Exactly solvable pieces for the SU(5) Heisenberg model on the line graph of the dice lattice, J = (1, 1, 1, 1)

SU(5) spins, each with five colours, sit on the infinite line graph of the dice lattice (a site on each of its bonds, with two sites joined if those bonds meet). Its 2D cell has six sites (A1 to A6), and A4(−1,1) is A4 shifted by (−1,1) cells. Each cell's 21 bonds form four symmetry classes:
class 1, J₁ = 1: A1–A4(−1,1), A1–A5(0,1), A2–A3(−1,1), A2–A6(−1,0), A3–A6(0,−1), A4–A5(1,0) (making triangles)
class 2, J₂ = 1: A1–A2, A1–A6, A2–A5, A3–A4, A3–A5, A4–A6 (making hexagons)
class 3, J₃ = 1: A1–A4, A1–A5, A2–A3, A2–A6, A3–A6, A4–A5 (making triangles)
class 4, J₄ = 1: A1–A3, A2–A4, A5–A6 (making dimers)
H = Σ J Pᵢⱼ counts each bond once, and Pᵢⱼ swaps two sites' colours. Bound the ground-state energy per site, e.

Decimal bounds are rounded outwards (lower ones down, upper ones up). Gaps and percentages come from the printed numbers.

Let pₖ be the mean of ⟨P⟩ over class k. The classes have 1, 1, 1 and 1/2 bonds per site, so e = p₁ + p₂ + p₃ + (1/2)p₄. An operator inequality on a small piece, averaged over its symmetry copies, constrains p₁, p₂, p₃ and p₄ in any state. Minimizing e under such constraints gives a lower bound. A piece's sites are numbered as listed. The sum C of all swaps within a set equals Σ (column − row) over the boxes of its Young diagram, which has at most five rows, and subsets' diagrams combine by the Littlewood–Richardson rule. Diagrams are given by row lengths, in the order of the C terms.

Single bonds allow −1 ≤ p₁, p₂, p₃, p₄ ≤ 1, so e ≥ −7/2, with the optimum p = (−1, −1, −1, −1).

Stars.
(a) On the seven-arm star {A1, A2, A3, A4, A5, A6, A5(0,1), A4(−1,1)}, P₁₂+P₁₃+P₁₄+P₁₅+P₁₆+P₁₇+P₁₈ = C(1…8) − C(2…8) has minimum −4, at [2³,1,1] [2³,1] (C = −10, −6), [3,2,1³] [3,2,1,1] (C = −7, −3) and [4,1⁴] [4,1³] (C = −4, 0), and next −3. Its bonds 1–7, 1–8 (class 1), 1–2, 1–6 (class 2), 1–4, 1–5 (class 3) and 1–3 (class 4) give 2p₁ + 2p₂ + 2p₃ + p₄ ≥ −4, which the last optimum's −7 violates.
By (a), e = (1/2)(2p₁ + 2p₂ + 2p₃ + p₄) ≥ −2, now at p = (−1, 0, −1, 0).

Simplices.
(b) On the 6-site simplex {A1, A2, A3, A4, A5, A6}, the sum of the 15 swaps = C(1…6) has minimum −9, at [2,1⁴], and next −5, at [2,2,1,1]. Its six class-2, six class-3 and three class-4 bonds give 6p₂ + 6p₃ + 3p₄ ≥ −9, which the last optimum's −6 satisfies.
They gain nothing, as p = (−1, 0, −1, 0) still satisfies all 7 inequalities kept for these pieces. The others aren't listed here.

Complete multipartite pieces.
(c) On the complete bipartite graph of 3 + 3 sites {A1, A4, A5, A2, A3, A6}, P₁₄+P₁₅+P₁₆+P₂₄+P₂₅+P₂₆+P₃₄+P₃₅+P₃₆ = C(1…6) − C(4…6) − C(1…3) has minimum −6, at [2,1⁴] [2,1] [1³] (C = −9, 0, −3), up to swapping like groups of sites, and next −5, at [2,2,1,1] [2,1] [2,1] (C = −5, 0, 0). Its bonds 1–4, 1–6, 2–5, 2–6, 3–4, 3–5 (class 2) and 1–5, 2–4, 3–6 (class 4) give 6p₂ + 3p₄ ≥ −6, which the last optimum's 0 satisfies.
They gain nothing, as p = (−1, 0, −1, 0) still satisfies all 14 inequalities kept for these pieces. The others aren't listed here.

Pieces with weighted inner bonds gain nothing, as p = (−1, 0, −1, 0) still satisfies all 362 inequalities kept for these pieces, which aren't listed here.

Trial states give upper bounds.
A group of n sites, antisymmetrized in n colours, has P = −1 inside. Between groups of n and m sites with s colours in common, ⟨P⟩ = s/(nm).
Colour {A1, A4, A5, A6} with 1,2,3,4, {A2, A3, A6(0,−1), A2(1,−1)} with 1,2,4,5 and {A1(0,1), A3(0,1), A4(0,1), A5(0,1)} with 1,2,3,5, and repeat by (1,0) and (1,−2). Then p₁ = (3 × (−1) + 7 × 3/16 + 2 × 1/4)/12 = −19/192, p₂ = (4 × (−1) + 8 × 3/16)/12 = −5/24, p₃ = (7 × (−1) + 4 × 3/16 + 1/4)/12 = −1/2 and p₄ = (2 × (−1) + 4 × 3/16)/6 = −5/24, so e ≤ −175/192 < −0.9114.
Colour {A1, A5(0,1)} with 1,2, {A2, A3, A4, A5, A6} with 1,2,3,4,5 and {A1(0,1), A2(0,1), A3(0,1), A4(0,1), A6(0,1)} with 1,2,3,4,5, and repeat by (1,0) and (1,−2). Then p₁ = (−1 + 11 × 1/5)/12 = 1/10, p₂ = (8 × (−1) + 4 × 1/5)/12 = −3/5, p₃ = (8 × (−1) + 4 × 1/5)/12 = −3/5 and p₄ = (4 × (−1) + 2 × 1/5)/6 = −3/5, so e ≤ −7/5 = −1.4.
Random colours have e = 7/10, and the second state gains 21/10 on that.

Each row keeps the pieces above it, except in the last column. Gaps run from the exact fractions above to the −7/5 of the second state, relative to that gain.
pieces added | inequalities kept for these pieces (the strongest for each left side) | e ≥ | gap | e ≥ from these and single bonds
single bonds | 8 | −3.5000 | 100% | −3.5000
stars | 36 | −2.0000 | 29% | −2.0000
simplices | 7 | −2.0000 | 29% | −2.5000
complete multipartite pieces | 14 | −2.0000 | 29% | −2.6667
pieces with weighted inner bonds | 362 | −2.0000 | 29% | −2.3462
The last column also rests on:
  4p₂ + 4p₃ + p₄ ≥ −6, from equal weights on the complete bipartite graph of 3 + 3 sites {A1, A2, A3, A4, A5, A6}
  2p₂ + 4p₃ + 3p₄ ≥ −6, from equal weights on the complete bipartite graph of 3 + 3 sites {A1, A2, A5, A3, A4, A6}
  15p₁ + 52p₂ + 52p₃ + 26p₄ ≥ −85, from weights 10 (1–2, 1–3, 1–4, 1–5, 1–6, 1–7, 1–8), 8 (4–5, 4–6, 4–7, 4–8, 5–6, 5–7, 5–8, 6–7, 6–8, 7–8) and −5 (2–3) on the 8-site piece {A1, A5(0,1), A4(−1,1), A2, A3, A4, A5, A6}
  for simplices, e = p₁ + (1/6)(6p₂ + 6p₃ + 3p₄) ≥ −1 − 3/2 = −5/2
  for complete multipartite pieces, e = p₁ + (1/36)(6p₂ + 3p₄) + (1/6)(4p₂ + 4p₃ + p₄) + (1/12)(2p₂ + 4p₃ + 3p₄) ≥ −1 − 1/6 − 1 − 1/2 = −8/3
  for pieces with weighted inner bonds, e = (37/52)p₁ + (1/52)(15p₁ + 52p₂ + 52p₃ + 26p₄) ≥ −37/52 − 85/52 = −61/26
Of the inequalities kept in all rows together, 413 aren't printed above, as no bound in the table needs them.

So −2.0000 ≤ e ≤ −1.4000. With e ≤ −7/5, single bonds and the lettered inequalities force p₁ ≤ 0.100; p₃ ≤ 0.600.

Varying J₂ alone also uses:
  2p₁ + 2p₃ + p₄ ≥ −4, from equal weights on the five-arm star {A1, A3, A4, A5, A5(0,1), A4(−1,1)}
  4p₂ − p₃ ≥ −3, from weights 2 (1–2, 1–3) and −1 (2–3) on the triangle {A1, A2, A6}
  4p₂ + 4p₃ − p₄ ≥ −5, from weights 1 (1–3, 1–4, 1–5, 1–6, 2–3, 2–4, 2–5, 2–6) and −1 (1–2) on the 6-site piece {A1, A3, A2, A4, A5, A6}
  18p₂ − 6p₃ + 9p₄ ≥ −15, from weights 3 (1–4, 1–5, 1–6, 2–4, 2–5, 2–6, 3–4, 3–5, 3–6) and −1 (1–2, 1–3, 2–3, 4–5, 4–6, 5–6) on the 6-site simplex {A1, A4, A5, A2, A3, A6}
The bound is then a broken line:
J₂ | optimal p | e ≥
0 to 1 | (−7/8, 0, −3/4, −3/4) | −2
1 to 2 | (−33/58, −25/29, −13/29, −7/29) | −33/29 − (25/29)J₂